Searching for the best lower bound from a fixed number of operators: 6 electrons in 6 orbitals of the molecule CB=CF

The molecule C₂H₄BF (SMILES CB=CF, with its heavy atoms numbered from the left). Its heavy atoms lie in the xy plane. Bond lengths in Å: C1–H6, C1–H7 1.09. We keep 6 electrons in 6 atom-centred combinations of RHF/6-31G* orbitals, and freeze the other 24. They are 1 = sp(C1→H7), 2 = s(H7), 3 = sp(C1→H6), 4 = s(H6), 5 = pz(F), 6 = p(B).

Let a_p and b_p remove an up and a down electron from orbital p, and E_pq = a_p†a_q + b_p†b_q. Then H = Σ h_pq E_pq + ½ Σ (pq|rs) (E_pq E_rs − δ_qr E_ps) is defined by these rounded integrals, with h_pq = h_qp and (pq|rs) = (qp|rs) = (rs|pq). Any others are set to zero. That can drop small repulsion integrals, apart from their mean field, which we add to h. With that and the rounding, this H is only a model of the active space. Energies are in millihartree.
h11 = −2199, h22 = −1766, h33 = −2196, h44 = −1740, h55 = −2016, h66 = −1273, h12 = −402, h13 = −131, h14 = −54, h16 = 76, h23 = −54, h24 = −25, h25 = 1, h26 = 7, h34 = −406, h35 = 7, h36 = −34, h45 = −6, h46 = 8
(11|11) = 789, (11|22) = 492, (11|33) = 650, (11|44) = 381, (11|55) = 133, (11|66) = 291, (22|22) = 823, (22|33) = 377, (22|44) = 266, (22|55) = 125, (22|66) = 231, (33|33) = 785, (33|44) = 492, (33|55) = 131, (33|66) = 287, (44|44) = 817, (44|55) = 114, (44|66) = 219, (55|55) = 888, (55|66) = 209, (66|66) = 506
(12|12) = 15, (13|13) = 67, (14|14) = 5, (16|16) = 3, (23|23) = 5, (34|34) = 15
(11|12) = 3, (11|13) = 30, (11|14) = 15, (11|16) = 15, (11|23) = 7, (11|24) = −6, (11|34) = −22, (22|12) = 29, (22|13) = 26, (22|14) = 11, (22|16) = 6, (22|23) = −16, (22|24) = −7, (22|26) = 4, (22|34) = −7, (22|36) = 5, (33|12) = −22, (33|13) = 27, (33|14) = 6, (33|16) = 10, (33|23) = 15, (33|24) = −6, (33|35) = 3, (33|36) = −11, (44|12) = −7, (44|13) = 24, (44|14) = −14, (44|23) = 10, (44|24) = −7, (44|34) = 26, (44|36) = −6, (55|13) = −3, (55|16) = 3, (55|35) = 4, (66|12) = −3, (66|13) = −15, (66|14) = 4, (66|23) = 3, (66|34) = −3
(12|13) = 7, (13|14) = −5, (13|16) = 3, (13|23) = −5, (13|34) = 6

E₀ is the lowest energy of this finite-basis H for 6 electrons with total spin 0. ⟨H⟩ is linear in the moments γ_pq = ⟨E_pq⟩ and Γ(pq|rs) = ⟨E_pq E_rs⟩ − δ_qr γ_ps, the spin-free one- and two-electron reduced density matrices (RDMs). As H is real, we can take the state to be real, with γ_pq = γ_qp and Γ(pq|rs) = Γ(rs|pq) = Γ(qp|sr). Minimizing ⟨H⟩ over all values of the moments that meet a chosen set of necessary conditions is a semidefinite program, and gives a lower bound (the variational 2-RDM method, or bootstrap).

Our operators are the excitations E_pq, the triplet excitations M_pq = √6 b_p†a_q, the singlet pairs S_pq = b_q a_p + b_p a_q, the triplet pairs T_pq = √6 a_q a_p, the hole pairs S† and T†, and c_p = √2 a_p and c†. The square roots only clear fractions. Averaging a state over all directions of its spin leaves γ and Γ unchanged, so we always do so, for trial states too. Then γ and Γ determine the averages of our operators' products. Normal ordering gives
⟨E_pq†E_rs⟩ = δ_pr γ_qs + Γ(qp|rs)

The N-representability conditions that we impose are:
- Sum rules, two for the number of electrons and one for the total spin: Σ γ_pp = 6, Σ_r Γ(pq|rr) = 5γ_pq and Σ_r Γ(pr|rq) = −γ_pq.
- Box bounds: 0 ≤ γ_pp ≤ 2, 0 ≤ Γ(pp|qq) ≤ 4, and any other γ is within ±1 and Γ within ±2.
- ⟨A†A⟩ ≥ 0 for each single operator A above.
- The square O†O has ⟨O†O⟩ ≥ 0 for every real combination O of the operators in a chosen basis, so that their moment matrix ⟨A†B⟩ is positive semidefinite. It has a block for each type of operator, and the constant 1 counts as type E. Complete blocks give the P (S, T), Q (S†, T†) and G (E, M) conditions.

This H is small enough to diagonalize, so we do that first. To make a trial state, we take the main kets of the exact lowest state, and optimize and round their amplitudes. This trial state, which we don't normalize, gives an upper bound. In its kets, pq creates the singlet pair a_p†b_q† + a_q†b_p†, and pp creates a_p†b_p†.
ψ = 100|12 34 55⟩ + 95|12 33 55⟩ + 94|11 34 55⟩ + 86|11 33 55⟩ + 72|11 44 55⟩ + 72|22 33 55⟩ + 70|12 44 55⟩ + 69|22 34 55⟩ + 46|22 44 55⟩ − 20|16 33 55⟩ − 20|26 33 55⟩ − 19|16 34 55⟩ − 19|26 34 55⟩ − 13|16 44 55⟩ − 12|26 44 55⟩ + 9|11 36 55⟩ + 9|11 46 55⟩ + 8|12 36 55⟩ + 8|12 46 55⟩ + 6|22 36 55⟩ + 5|22 46 55⟩ + 4|13 24 55⟩ − 3|11 22 55⟩ − 3|13 22 55⟩ − 3|13 44 55⟩ − 3|14 22 55⟩ − 3|23 44 55⟩ − 3|33 44 55⟩ + 2|14 33 55⟩ + 2|33 55 66⟩ + 2|34 55 66⟩ + |11 23 55⟩ + |11 33 45⟩ + |12 33 45⟩ − |12 35 44⟩ + |13 55 66⟩ + |22 33 45⟩
Its energy is U ≈ −8817.339, and its correlation energy, counted from the determinant of its most occupied natural orbitals, is 31. The orbitals hold 1.09, 0.86, 1.12, 0.87, 2.00 and 0.05 electrons, each rounded separately. By the gap we mean U minus the lower bound, and by a gain or loss a rise or fall of the lower bound. We also solve with complete blocks beforehand, and use that bound and E₀ to judge our progress and decide when to stop.

We start with these operators in the basis:
Complete blocks: M, S†, T, T†
The bound is then −8846.73.

We may add 13 operators, and want the smallest gap. We first choose them greedily. At each step we look for single operators or small groups that would rule out the current minimizer, and shortlist them, mainly by cheap estimates that use ψ. We try each candidate by solving again, and keep the one that raises the bound most per operator. Those that we show or work through are picked afterwards: the winner, and a sample that favours large gains and violations. Choices are made before rounding, and ties or very near ties are broken arbitrarily. Gains, losses and computed bounds follow from the rounded gaps, so a very small gain or loss shows as zero. Moments, matrix entries, weights and other diagnostics are each rounded from unrounded values, so they can disagree in the last digits, or show as zero when small. Numbers are computed in floating point unless they are called proved. Proved bounds are rounded outwards, and the windows between them come from the printed numbers, as do percentages. By the minimizer we mean the optimal moments, taken near their analytic centre if they aren't unique.

In tables, O combines the new operators, and perhaps some already in the basis, so that its square has a negative average at the minimizer.

Steps 1 to 4, showing only what we keep:
step | gap | add | O | ⟨O†O⟩ | in ψ | gain
1 | 29.39 | E11, E33, E34, E44 | E34 − 0.7 E11 − 0.7 E33 + 0.7 E44 | −0.25 | 0.22 | 7.42
2 | 21.97 | E43 | E44 − 0.6 E43 − 0.24 E11 | −0.024 | 0.050 | 8.17
3 | 13.80 | E22 | E44 − 0.5 E11 − 0.5 E22 + 0.4 E34 − 0.3 E43 | −0.038 | 0.024 | 1.80
4 | 12.00 | E12, E21, E64 | E11 − E22 − 0.9 E12 + 0.7 E21 − 0.4 E64 | −0.17 | 0.14 | 5.58

The dual solution is a certificate: it writes ⟨H⟩ as the bound plus nonnegative terms, such as weighted squares. A term's slack is its value in ψ, so the slacks add up to the gap and show where the bound, or ψ, falls short. In a tight certificate, an operator's square can therefore have a large weight only if the operator nearly annihilates ψ. A certificate's split into squares isn't unique, so squares that we quote in different places can come from different splits. If a square averages to −v at the minimizer, forcing it up to zero should raise the bound by about kv²/2, where k is its stiffness. A new operator often gains more than that, since it allows other squares too. One extra solve gives the stiffness of every square: 1/k = gᵀ(∇²Φ)⁻¹g, where g is the gradient of that average with respect to the independent moments, and Φ = −μ Σ log det is the interior-point solver's barrier, summed over the blocks and scalar inequalities, at the central path's point with μ = gap/200.

Step 5. The gap is 6.42. We try 29 candidates, and show 8.
Slack in each block or other part of the certificate, leaving out any that rounds to zero: E 1.5, M 2.4, S† 1.1, T 0.9, T† 0.5.
Terms with most slack, taking at most one from each block: the square of E22 − 0.79 E44 − 0.49 E21 + 0.47 E12 + … with weight 153 has 1.0; the square of M21 − 0.79 M32 − 0.74 M13 + 0.61 M11 + … with weight 12 has 0.9; the square of T34 − 0.95 T12 − 0.11 T24 + 0.09 T13 + … with weight 85 has 0.6.
The off-diagonal moments that lower the minimizer's energy most, relative to ψ, are γ16 = −0.229 (−0.215 in ψ; coefficient 152 in ⟨H⟩, counting every term with this moment), Γ(13|31) = −0.643 (−0.617 in ψ; coefficient 67 in ⟨H⟩), Γ(13|13) = −0.026 (−0.007 in ψ; coefficient 67 in ⟨H⟩) and Γ(13|22) = −0.032 (−0.014 in ψ; coefficient 52 in ⟨H⟩).
add | lowest eigenvector of the enlarged matrix | eigenvalue −v | eigenvector's square in ψ | k | kv²/2 | gain
E14 | 0.7 E22 − 0.6 E44 − 0.3 E21 + 0.04 E14 + … | −0.00078 | 0.0055 | 300000 | 0.09 | 0.21
E23 | 0.7 E22 − 0.5 E44 − 0.3 E33 − 0.04 E23 + … | −0.0011 | 0.0076 | 140000 | 0.08 | 0.25
E31, E42 | 0.6 E42 + 0.5 E31 − 0.4 E33 + 0.4 E22 + … | −0.0093 | 0.0051 | 5700 | 0.25 | 0.50
E36 | 0.7 E22 − 0.4 E21 + 0.3 E36 + 0.3 E12 + … | −0.0023 | 0.0049 | 18000 | 0.05 | 0.21
E61 | 0.6 E33 − 0.5 E11 − 0.5 E22 + 0.09 E61 + … | −0.0072 | 0.0026 | 34000 | 0.88 | 0.66
E62 | 0.6 E33 − 0.5 E22 − 0.4 E11 + 0.1 E62 + … | −0.0068 | 0.0028 | 35000 | 0.81 | 0.70
E66 | 0.6 E33 − 0.5 E22 − 0.4 E11 − 0.3 E66 + … | −0.0060 | 0.0029 | 16000 | 0.29 | 0.54
S33, S34 | 0.7 S33 − 0.7 S34 | −0.0083 | 0.0017 | 7100 | 0.24 | 0.36
We keep E62, which moves an electron from s(H7) to p(B).

Step 6. The gap is 5.72. We try 30 candidates, and show 13.
(a) The minimizer has γ16 = −0.226 (−0.215 in ψ; coefficient 152 in ⟨H⟩) and Γ(11|16) = −0.111 (−0.104 in ψ; coefficient 30 in ⟨H⟩). For A = E16, B = E11, C = E44 and D = E43,
⟨A†A⟩ = γ66 + Γ(16|61) = 0.07216
⟨A†B⟩ = γ16 + Γ(11|16) = −0.3374, ⟨B†B⟩ = γ11 + Γ(11|11) = 1.5977
⟨A†C⟩ = Γ(16|44) = −0.1833, ⟨B†C⟩ = Γ(11|44) = 0.9807, ⟨C†C⟩ = γ44 + Γ(44|44) = 1.162
⟨A†D⟩ = Γ(16|34) = −0.1984, ⟨B†D⟩ = Γ(11|34) = 1.058, ⟨C†D⟩ = γ34 + Γ(34|44) = 1.373, ⟨D†D⟩ = γ33 + Γ(34|43) = 1.694
So O = A + 0.25B − 0.17C + 0.1D has ⟨O†O⟩ = −0.00066, against 0.0049 in ψ.
Adding E16 would give the enlarged matrix the lowest eigenvalue −0.0053, whose eigenvector's square has stiffness 5400, which suggests a gain of 0.08. It gains 0.20.
(b) The minimizer has Γ(24|42) = −0.419 (−0.387 in ψ; coefficient 0 in ⟨H⟩) and Γ(13|31) = −0.642 (−0.617 in ψ; coefficient 67 in ⟨H⟩). For A = E13, B = E24 and C = E64,
⟨A†A⟩ = γ33 + Γ(13|31) = 0.475
⟨A†B⟩ = Γ(13|42) = −0.4495, ⟨B†B⟩ = γ44 + Γ(24|42) = 0.454
⟨A†C⟩ = Γ(13|46) = 0.118, ⟨B†C⟩ = Γ(24|46) = 0.079, ⟨C†C⟩ = γ44 + Γ(46|64) = 0.86
So O = A + B − 0.2C has ⟨O†O⟩ = −0.014, against 0.018 in ψ.
Adding E13 and E24 would give eigenvalue −0.0085 and stiffness 12000, so we expect 0.43. They gain 0.71, and separately they gain 0.27 and 0.27.
Gains from other candidates: E14 → 0.29; E23 → 0.33; E26 → 0.25; E31 and E42 → 0.71; E32 → 0.28; E41 → 0.30; E46 → 0.31; E52 → 0.01; E56 → 0.00; S11, S12 and S66 → 0.09; S23 and S66 → 0.05.
We keep E13 and E24. To see why E24 and E13 go together, note that E24|11 34 55⟩ = −E13|12 33 55⟩. These kets have amplitudes 94 and 95 in ψ, so they cancel in E24 + 0.99 E13. Its square averages to 0.058 in ψ, against 0.49 for E24 alone. The new certificate has E13 in the square of E24 + 0.99 E13 − 0.36 E11 + 0.29 E22 + …, with weight 37, and its cross terms with E13 supply 21 of the coefficient 52 of Γ(13|22) in ⟨H⟩.

Step 7. The gap is 5.01. We try 24 candidates, and show 10.
The minimizer has γ16 = −0.227 (−0.215 in ψ; coefficient 152 in ⟨H⟩) and Γ(16|61) = 0.0133 (0.0167 in ψ; coefficient 3 in ⟨H⟩). For A = E16, B = E11, C = E44 and D = E43,
⟨A†A⟩ = γ66 + Γ(16|61) = 0.0714
⟨A†B⟩ = γ16 + Γ(11|16) = −0.3372, ⟨B†B⟩ = γ11 + Γ(11|11) = 1.597
⟨A†C⟩ = Γ(16|44) = −0.1819, ⟨B†C⟩ = Γ(11|44) = 0.980, ⟨C†C⟩ = γ44 + Γ(44|44) = 1.163
⟨A†D⟩ = Γ(16|34) = −0.1984, ⟨B†D⟩ = Γ(11|34) = 1.057, ⟨C†D⟩ = γ34 + Γ(34|44) = 1.375, ⟨D†D⟩ = γ33 + Γ(34|43) = 1.693
So O = A + 0.25B − 0.2C + 0.13D has ⟨O†O⟩ = −0.0019, against 0.0051 in ψ.
Adding E16 would give eigenvalue −0.0075 and stiffness 5200, so we expect 0.15. It gains 0.32.
Other candidates:
add | eigenvector | −v | in ψ | k | kv²/2 | gain
E15 | 0.7 E24 + 0.7 E13 − 0.2 E64 + 0.014 E15 + … | −0.00018 | 0.0083 | 160000 | <0.01 | 0.02
E23 | 0.7 E22 − 0.4 E33 + 0.4 E12 − 0.1 E23 + … | −0.00036 | 0.0013 | 200000 | 0.01 | 0.05
E25 | 0.7 E24 + 0.7 E13 − 0.1 E64 − 0.013 E25 + … | −0.00019 | 0.0077 | 150000 | <0.01 | 0.02
E26 | 0.7 E26 − 0.3 E44 + 0.3 E33 − 0.3 E34 + … | −0.0061 | 0.0024 | 6700 | 0.12 | 0.25
E32 | 0.7 E44 − 0.5 E22 − 0.3 E13 + 0.05 E32 + … | −0.0012 | 0.0029 | 300000 | 0.22 | 0.32
E41 | 0.7 E44 − 0.5 E22 − 0.4 E11 − 0.04 E41 + … | −0.0012 | 0.0014 | 290000 | 0.21 | 0.34
E42 | 0.7 E44 − 0.5 E22 − 0.4 E11 − 0.05 E42 + … | −0.0010 | 0.0015 | 320000 | 0.16 | 0.27
E46 | 0.6 E44 − 0.6 E11 + 0.3 E12 + 0.2 E46 + … | −0.0017 | 0.0018 | 71000 | 0.10 | 0.37
E51 | 0.6 E44 − 0.4 E22 + 0.3 E51 − 0.3 E11 + … | −0.00017 | 0.0020 | 17000 | <0.01 | 0.01
We keep E46, which moves an electron from p(B) to s(H6). Since E46 takes an electron from the nearly empty p(B), it nearly annihilates ψ, and its square averages to only 0.038 there. The new certificate has E46 in the square of E44 + 0.61 E34 − 0.5 E11 − 0.47 E43 + 0.18 E46 + …, with weight 220, and its cross terms with E46 supply −36 of the coefficient −68 of γ36 in ⟨H⟩.

With 13 operators added, the bound is −8821.98 and the gap is 4.64.

Later choices can make earlier ones redundant, so we next try swaps. We take out each of the added operators in turn, try up to 20 likely others in its place, and list the best of them. For up to seven rounds we make the best swap, unless it gains very little. After the first round, a table may show only the best swap and a random sample of the others.

Swap 1. The gap is 4.64.
Slack by part: box bounds 0.02, single operators 0.03, E 1.46, M 1.96, S† 0.60, T 0.40, T† 0.17.
Terms with most slack: the square of E13 + 0.98 E24 + 0.82 E22 − 0.6 E33 + … with weight 39 has 0.7; the square of M11 + 0.89 M21 − 0.48 M44 − 0.33 M33 + … with weight 24 has 0.5; the square of S11† + 0.8 S12† + 0.72 S33† + 0.65 S34† + … with weight 52 has 0.37.
Off the diagonal, the energy is lowered most by γ16 = −0.226 (−0.215 in ψ; coefficient 152 in ⟨H⟩), Γ(13|13) = −0.028 (−0.007 in ψ; coefficient 67 in ⟨H⟩) and γ36 = 0.104 (0.094 in ψ; coefficient −68 in ⟨H⟩).
take out | gap without it | put in | gap then
E11 | 8.49 | 1 | 6.78
E12 | 7.61 | E36 | 6.78
E13 | 5.17 | E36 | 4.91
E21 | 7.24 | 1 | 6.60
E22 | 9.57 | 1 | 5.99
E24 | 5.16 | E36 | 4.89
E33 | 8.68 | 1 | 6.34
E34 | 10.11 | E16 | 8.00
E43 | 8.61 | E26 | 7.70
E44 | 11.36 | 1 | 6.66
E46 | 5.01 | E41 | 4.67
E62 | 5.59 | E61 | 4.69
E64 | 5.11 | E63 | 4.61
Without E64, the minimizer has Γ(24|42) = −0.418 (−0.387 in ψ; coefficient 0 in ⟨H⟩) and Γ(13|31) = −0.642 (−0.617 in ψ; coefficient 67 in ⟨H⟩). For A = E13, B = E24 and C = E63,
⟨A†A⟩ = γ33 + Γ(13|31) = 0.475
⟨A†B⟩ = Γ(13|42) = −0.450, ⟨B†B⟩ = γ44 + Γ(24|42) = 0.455
⟨A†C⟩ = Γ(13|36) = 0.144, ⟨B†C⟩ = Γ(24|36) = 0.083, ⟨C†C⟩ = γ33 + Γ(36|63) = 1.09
So O = A + B − 0.2C has ⟨O†O⟩ = −0.017, against 0.018 in ψ.
We swap E64 for E63.

Swap 2. The gap is 4.61.
take out | gap without it | put in | gap then
E11 | 8.46 | 1 | 6.73
E12 | 7.61 | E36 | 6.73
E13 | 5.17 | E36 | 4.92
E21 | 7.22 | 1 | 6.54
E22 | 9.47 | 1 | 5.83
E24 | 5.17 | E36 | 4.91
E33 | 8.67 | 1 | 6.29
E34 | 10.08 | E16 | 7.98
E43 | 8.58 | E26 | 7.71
E44 | 11.32 | 1 | 6.57
E46 | 4.97 | E41 | 4.64
E62 | 5.57 | E61 | 4.63
E63 | 5.11 | E64 | 4.64
These swaps would gain very little, if anything, so we stop.

A greedy search favours the blocks that it has already opened. So for each block that lacks more than 6 operators at the start, we also try filling it first, and using the others only once it stops gaining. In both stages we undo any last steps that gain little per operator. These are the operators picked, with the gap after each:
Block E first: we end with the same operators as the greedy search.
Block S first: S34 and S44 → 27.93; S12 and S22 → 26.73; E11, E33, E34 and E44 → 16.32; E43 → 9.65; E66 → 8.59; E46 → 7.70; E36 → 7.02; E12 → 6.60.
We also try a beam search, with a tighter shortlist. It extends each basis by only its most promising candidates, and keeps the best four such bases of each size, counting those with equal gaps as one. It picks these, with the gap after each: E22, E33 and E34 → 25.44; E11, E43 and E44 → 12.00; E21 → 10.14; E12 → 6.85; E62 → 5.94; E14 → 5.64; E24, E31 and E42 → 4.56.

We can also work downwards, by completing blocks and then repeatedly dropping the new operators that the certificate needs least, until few enough are left:
blocks completed | new operators | gap with them all | left after pruning | gap
E | 37 | 2.545 | 1, E11, E12, E21, E22, E23, E31, E33, E34, E42, E43, E44, E61 | 4.62
all | 70 | 1.623 | 1, E11, E12, E13, E21, E22, E24, E32, E33, E34, E43, E44, E61 | 4.83
We also try completing block S, but even that doesn't beat the greedy choice, so we don't prune it.

The best choice that we kept is E11, E12, E14, E21, E22, E24, E31, E33, E34, E42, E43, E44 and E62, with a gap of 4.56 against the greedy 4.64. It has 10 operators in common with the greedy choice.

Completing every block, which gives all of P, Q and G, would leave a gap of 1.623. Adding the T1 and T2 conditions as well, ⟨O†O + OO†⟩ ≥ 0 for every cubic O, would leave 0.531.

The sum-of-squares certificate for the conditions that we chose, rounded to rational numbers and verified in exact arithmetic, proves E₀ ≥ −8821.90. These are some of its main squares:
weight | operator | slack
247 | E44 + 0.56 E34 − 0.5 E22 − 0.44 E43 + … | 0.47
166 | E22 − 0.72 E33 + 0.6 E12 − 0.44 E21 + … | 0.33
69 | S12† + 0.74 S11† + 0.51 S22† − 0.29 S16† + … | 0.17
53 | M21 + 0.61 M11 − 0.44 M22 − 0.26 M12 + … | 0.30
41 | M44 + 0.74 M34 − 0.37 M43 + 0.33 M14 + … | 0.38
34 | M33 + 0.76 M43 − 0.39 M34 − 0.39 M11 + … | 0.24
The operator E44 − 0.9 E43 takes an electron from the antibonding combination of s(H6) and sp(C1→H6), φ4 − 0.9φ3 (where φ_p is orbital p), which holds only 0.018 electrons. So its square averages to only 0.051 in ψ, against 1.2 for E44 alone.
The operator E22 − 0.9 E21 takes an electron from the antibonding combination of s(H7) and sp(C1→H7), φ2 − 0.9φ1, which holds only 0.019 electrons. So its square averages to only 0.055 in ψ, against 1.1 for E22 alone.
The operator S12† + 0.9 S22† puts an electron into the bonding combination of sp(C1→H7) and s(H7), φ1 + 0.9φ2, which already holds 1.94 electrons. So its square averages to only 0.061 in ψ, against 1.2 for S12† alone.

With the trial state, we have proved −8821.90 ≤ E₀ ≤ −8817.33, a window of 4.57, or 15% of ψ's correlation energy. Our earlier diagonalization gave E₀ ≈ −8817.87, so the lower bound is off by 4.03 and the upper by 0.54.